Weighted clusters for the spin-1 bilinear-biquadratic model on a four-coordinated cubic net, J = (1, 1), b = −0.5

Spins 1 sit on an infinite four-coordinated cubic net. Its 3D cell has twelve sites (A1 to A12), and A3(0,−1,0) is A3 shifted by (0,−1,0) cells. Each cell's 24 bonds form two symmetry classes:
class 1, J₁ = 1: A1–A2, A1–A3(0,−1,0), A2–A3, A4–A7, A4–A9(−1,0,0), A5–A8, A5–A10, A6–A11, A6–A12(0,0,1), A7–A9, A8–A10(−1,−1,−1), A11–A12 (making chains)
class 2, J₂ = 1: A1–A5, A1–A5(−1,0,−1), A2–A6, A2–A6(0,−1,−1), A3–A4, A3–A4(1,1,0), A7–A11, A7–A11(1,0,1), A8–A9, A8–A9(0,−1,−1), A10–A12(2,0,1), A10–A12(1,−1,1) (making chains)
H = Σ J [Sᵢ·Sⱼ + b (Sᵢ·Sⱼ)²] counts each bond once, with b = −0.5 and ħ = 1. Bound the ground-state energy per site, e.

Bounds are rounded outwards (lower ones down, upper ones up). Gaps and percentages come from the printed numbers.

Let c₁, c₂ be the means of ⟨S·S⟩ over each class and q₁, q₂ those of ⟨(S·S)²⟩ over each class. Then e = c₁ + c₂ − 0.5 q₁ − 0.5 q₂. One bond has S·S = −2, −1, 1 at total spin 0, 1, 2, with levels −4, −1.5, 0.5. Term by term, e ≥ −2 × 4 = −8.0000.

Any state bounds e from above. These repeat a unit along the given cell vectors, perhaps with commuting or disjoint gates on top, so that interval arithmetic can evaluate them on the infinite lattice.
optimized unit | repeated by | e ≤
24 unentangled spins | (1,1,0) (1,0,1) (0,1,1) | −4 + 10⁻⁶
one 9-site, one 8-site and one 7-site cluster | (1,1,0) (1,0,1) (0,1,1) | −4.2415
one 9-site, one 8-site and one 7-site cluster joined by six 3-site and three 2-site gates | (1,1,0) (1,0,1) (0,1,1) | −4.3808

For Anderson's cluster bound, spread one cell's total couplings, 12 for c₁, 12 for c₂, −6 for q₁ and −6 for q₂, over the matching terms in a cluster, to make an operator W. Averaged over its symmetry copies, ⟨W⟩ = 12e in the ground state, so e ≥ λ/12 for its lowest eigenvalue λ. The weights can be tuned, and other terms added with weights that cancel over equivalent places, since neither changes that average. These are five of 35 clusters tried with tuned weights, each the best trade-off of bound and simplicity in its size range, except III, picked as a weaker contrast:
I, A1 with its four neighbours: A1, A2, A3(0,−1,0), A5, A5(−1,0,−1)
II, a class-2 bond with four of its six neighbours: A1, A5, A2, A10, A1(1,0,1), A5(−1,0,−1)
III, a hexagon: A1, A5, A8, A9, A4(1,0,0), A3(0,−1,0)
IV, a class-1 bond with its six neighbours: A1, A2, A5(−1,0,−1), A6(0,−1,−1), A3, A3(0,−1,0), A5, A6
V, a class-1 bond with its six neighbours and two further sites: A1, A2, A5(−1,0,−1), A6(0,−1,−1), A3, A3(0,−1,0), A5, A6, A12(0,−1,0), A10(−1,0,−1)

The table has certified lower bounds on e, with the number of free weights in brackets. The gap is from a row's best bound to the best trial state's energy, relative to 3.0475, that state's depth below the infinite-temperature energy −4/3.
cluster | sites | bonds by class | equal weights | tuned weights | added pair terms | added four-site terms | gap | seconds
I | 5 | 2+2 | −4.8453 | none free | none free | none free | 15% | <0.1
II | 6 | 2+3 | −5.3961 | −5.3236 (2) | none free | none free | 31% | 0.2
III | 6 | 3+3 | −5.5142 | none free | none free | none free | 37% | <0.1
IV | 8 | 3+4 | −4.8953 | −4.8358 (4) | −4.8304 (8) | −4.8303 (14) | 15% | 1
V | 10 | 5+5 | −5.0347 | −4.8053 (8) | −4.7528 (18) | not run | 12% | 33
On V, tuned weights close 35% of the gap from −5.0347 and added pair terms 8.0%. The 5 sites of I beat the 6 of III by 0.6689.

Number the sites of I from 1 to 5. Equal weights put 6 for c₁ on 1–2, 1–3; 6 for c₂ on 1–4, 1–5; −3 for q₁ on 1–2, 1–3; −3 for q₂ on 1–4, 1–5. For total Sᶻ = 1, 2, 3, 4, 5, W's lowest levels are −58.1425, −58.1425, −58.1425, −18.0000, 12.0000, and no other sector goes below the least of them. Interval Cholesky factorization proves W ≥ −58.1425, so e ≥ −4.8453.

The best lower bound is the table's entry for V with added pair terms, whose certificate isn't printed. So −4.7528 ≤ e ≤ −4.3808, which is 0.3808 to 0.7528 below the unentangled state's −4.
uncertified mean | optimum of cluster V | best trial state | difference × coefficient in e
c₁ | −1.2108 | −1.0945 | 0.1163
c₂ | −1.2131 | −1.1086 | 0.1045
q₁ | 2.3286 | 2.1688 | 0.0799
q₂ | 2.3290 | 2.1865 | 0.0713
The last column adds up to 0.3720, which is cluster V's gap.

Retuning cluster IV, without added terms, at other values of b gives these bounds, beside its uncertified means:
b | e ≥ | c₁ | c₂ | q₁ | q₂
−1.1 | −7.7155 | −1.19 | −1.20 | 2.42 | 2.42
−0.9 | −6.7497 | −1.20 | −1.21 | 2.41 | 2.40
−0.7 | −5.7893 | −1.22 | −1.22 | 2.40 | 2.39
−0.3 | −3.8914 | −1.24 | −1.24 | 2.35 | 2.34
−0.1 | −2.9597 | −1.25 | −1.25 | 2.31 | 2.31
0.3 | −1.1574 | −1.23 | −1.23 | 2.17 | 2.19
Used as a trial state at another b, the original ground state has energy e + (q₁ + q₂)(b + 0.5), which can't be below that row's bound. Since e ≤ −4.3808, b = 0.3 gives q₁ + q₂ ≥ (−1.1574 + 4.3808)/0.8 ≥ 4.029 and b = −1.1 gives q₁ + q₂ ≤ (−7.7155 + 4.3808)/(−0.6) ≤ 5.558.